Building a superpotential for a Woods–Saxon well, one function at a time

In the continuum in three dimensions, H = −21∇² + V(r), in MeV and fm, with V(r) = −50/(1 + e^((r − 3)/0.8)). Bound the lowest level E with ℓ = 2 by factorizing H. Errors are relative to the binding energy.

Bounds are rounded outwards (lower ones down, upper ones up). Errors come from the printed numbers, unless stated otherwise.

For ℓ = 2 and any φ(r), let A = d/dr − 3/r + φ. On reduced radial functions H = 21A†A + L, where L = V + 21(φ′ + 6φ/r − φ²), so E ≥ inf L (Barta), as A†A ≥ 0. If the solution of Au = 0 has a finite norm and energy, it gives the upper bound ⟨L⟩. Maximizing inf L is a convex problem. Of 27 candidate terms, each step adds the one that does best and can be rounded and proved in interval arithmetic, with near ties going to the shorter formula. A few of the others, picked by rank, are compared with it, using unrounded and uncertified optima. The tables give each step's bounds, L at a few radii, and the time to round and prove the lower bound. Errors are measured from the middle of the node count's interval.

1. Alone, r e^(−0.04r²) leaves an error of 419%. With φ = 0.45r e^(−0.04r²), L = 66.15e^(−0.04r²) − 0.756r²e^(−0.04r²) − 4.2525r²e^(−0.08r²) − 50/(1 + e^(1.25r − 3.75)) ≥ −2.31, tightest at r ≈ 3.2.
2. Adding r/(100 + r²) removes 56% of the error. That gain would be 99% as large with r e^(−0.01r²), under 1% with 1/√r and under 1% with a constant. With φ = 0.32r e^(−0.04r²) + 9.5r/(100 + r²), L = 47.04e^(−0.04r²) − 0.5376r²e^(−0.04r²) − 2.1504r²e^(−0.08r²) + 1396.5/(100 + r²) − 50/(1 + e^(1.25r − 3.75)) − 127.68r²e^(−0.04r²)/(100 + r²) − 2294.25r²/(100 + r²)² ≥ −1.262, tightest at r ≈ 3.0 and 6.4. Here u = r³ (100 + r²)^(−4.75) exp(4e^(−0.04r²)).
3. Adding r e^(−0.25r²) removes 53% of the error. That gain would be 73% as large with r/(4 + r²), under 1% with 1/√r and under 1% with a constant. With φ = 0.36r e^(−0.04r²) + 6.8r/(100 + r²) − 0.1r e^(−0.25r²), φ′ = 0.0144(25 − 2r²)e^(−0.04r²) − 6.8(10 + r)(r − 10)/(100 + r²)² + 0.05(r² − 2)e^(−0.25r²) and L ≥ −0.83, tightest at r ≈ 3.0 and 5.9.
4. Adding r e^(−r) removes 58% of the error. That gain would be 99.8% as large with r/(4 + r²). With φ = 0.33r e^(−0.04r²) + 7.3r/(100 + r²) − 0.364r e^(−0.25r²) + 0.832r e^(−r), φ′ = 0.0132(25 − 2r²)e^(−0.04r²) − 7.3(10 + r)(r − 10)/(100 + r²)² + 0.182(r² − 2)e^(−0.25r²) + 0.832(1 − r)e^(−r) and L ≥ −0.605, tightest at r ≈ 2.0, 3.1 and 5.7.
5. Adding r e^(−r²) removes 52% of the error. That gain would be 47% as large with r/(4 + r²). With φ = 0.296r e^(−0.04r²) + 8.5r/(100 + r²) − 0.536r e^(−0.25r²) + 1.445r e^(−r) − 0.4r e^(−r²), φ′ = 0.01184(25 − 2r²)e^(−0.04r²) − 8.5(10 + r)(r − 10)/(100 + r²)² + 0.268(r² − 2)e^(−0.25r²) + 1.445(1 − r)e^(−r) + 0.4(2r² − 1)e^(−r²) and L ≥ −0.522, tightest at r ≈ 2.2, 3.6, 5.7 and 22.

A validated node count gives −0.44491 < E < −0.44490.
step | lower | error | upper | error | L(1) | L(2.5) | L(3.7) | L(5.6) | L(10) | time
1 | −2.31 | 419% | u ∉ L² | – | 12.70 | −0.85 | −1.91 | −0.61 | −0.32 | 20 ms
2 | −1.262 | 184% | −0.412 | 7.4% | 8.874 | −0.677 | −0.647 | −0.978 | −0.126 | 40 ms
3 | −0.83 | 87% | −0.401 | 9.9% | 0.934 | −0.481 | −0.565 | −0.786 | 0.677 | 90 ms
4 | −0.605 | 36% | −0.409 | 8.1% | 6.769 | −0.560 | −0.544 | −0.603 | 0.654 | 0.1 s
5 | −0.522 | 17% | −0.4350 | 2.2% | −0.358 | −0.491 | −0.517 | −0.518 | 0.393 | 0.2 s

Refitting without one term multiplies the final unrounded error by 20 (r e^(−0.04r²)), 7.1 (r/(100 + r²)), 4.2 (r e^(−0.25r²)), 3.2 (r e^(−r)) and 2.1 (r e^(−r²)). At step 4 the dual optimum (uncertified), the lowest-energy distribution that these terms can't rule out, puts probabilities 0.172, 0.418 and 0.410 at r ≈ 2.04, 3.25 and 5.66. Its ⟨r⟩ ≈ 4.03 and ⟨V⟩ ≈ −16.2 compare with the true 4.08 and −16.6.